Six bosons on Haldane's sphere at 2l = 6 with V₀ and V₂ repulsion

N = 6 bosons share the 7 orbitals of one Landau level on a sphere, a finite shell with l = 3. That is the value 2l = (3/2) N − 3 of Jain's ν = 2/3 state. With n_m the number of pairs of angular momentum 2l − m (m even), and Haldane's pseudopotentials V_m as coefficients,
H = n₀ + 0.25 n₂.
Bound the ground-state energy E.

Bounds are rounded outwards (lower ones down, upper ones up), and the certificate's constant down. Gaps come from the printed numbers.

The 4 numbers n_m ≥ 0 sum to 15. Spread evenly over the pair states they give 8.17, the mean energy of all 924 states. The occupations 2002002 of the L_z orbitals give E ≤ 5.71. An unrestricted condensate (30 ms) gives E ≤ 6.61. The best vector in 58 occupation states (4 ms) gives E ≤ 4.50. Gaps to the best upper bound are given as shares of the 3.67 gained below that mean.

Minimizing ⟨H⟩ over mean n_m, under conditions that every state obeys, bounds E from below. The rank-k density multipole has the square G_k = 6 + 2 Σ R_k(m) n_m ≥ 0, where the 6j symbol in R_k(m) = 7(−1)^m{3 3 6−m; 3 3 k} makes it a polynomial in x = (6 − m)(7 − m)/24 − 1: R₁ = x, R₂ = (24 x² + x − 8)/15.
With G₁ alone, the minimum 3.53 has n₂ = 99/7 and n₄ = 6/7, where R₁ ≈ −0.167, −0.750 and G₁ = 0. Dually, with rounded multipliers, every V_m ≥ 0.3214 + 0.4286 R₁, and Σ R_k n_m ≥ −3, so E ≥ 15·0.3214 − 3·0.4286 ≥ 3.53.
With G₁ and G₂ alone, the minimum 4.15 has n₀ = 19/11, n₂ = 747/77 and n₄ = 25/7, where R₂ ≈ 0.417, −0.500, 0.317 and G₁ = G₂ = 0. Dually, again with rounded multipliers, every V_m ≥ 0.4404 + 0.6558 R₁ + 0.1623 R₂, so E ≥ 15·0.4404 − 3·0.8181 ≥ 4.15.
Each row gives the bound, and the multipole that its minimum violates most, both from unrounded n_m.
conditions | E ≥ | gap | worst multipole | time
G_k, k ≤ 1 | 3.53 | 26% | G₂ = −7.6 | <1 ms
G_k, k ≤ 2 | 4.15 | 9.5% | all ≥ 0 | <1 ms

A rounded certificate for the full linear program subtracts
0.328 G₁ + 0.081 G₂
from H, leaving the constant −2.4540 and pair energies ≥ 0.4403. So E ≥ 15·0.4403 − 2.4540 ≥ 4.15. The best trial state's excess of 0.35 over that sits, by unrounded values, in G₂ (80%) and n₆ (20%).

In all, 4.15 ≤ E ≤ 4.50.

The mean n_m at each optimum, and the structure factor from all the unrounded n_m (uncertified):
m | x | spread evenly | linear program | best trial
0 | 0.75 | 6.96 | 1.73 | 2.31
2 | −0.17 | 4.82 | 9.70 | 8.74
4 | −0.75 | 2.68 | 3.57 | 2.70
6 | −1.00 | 0.54 | 0 | 1.25
G_k/6 for k = 1, …, 6, linear program: 0, 0, 1.83, 2.02, 2.33, 1.64.
Best trial: 0.00, 0.57, 1.35, 2.43, 1.72, 1.92.

With the same H and other fluxes:
2l | E ≥ | E ≤
4 | 6.64 | 6.65
5 | 5.21 | 5.54
6 | 4.15 | 4.50
7 | 3.30 | 3.73
The cusp E(5) + E(7) − 2E(6) lies between −0.49 and 0.97, which leaves its sign open.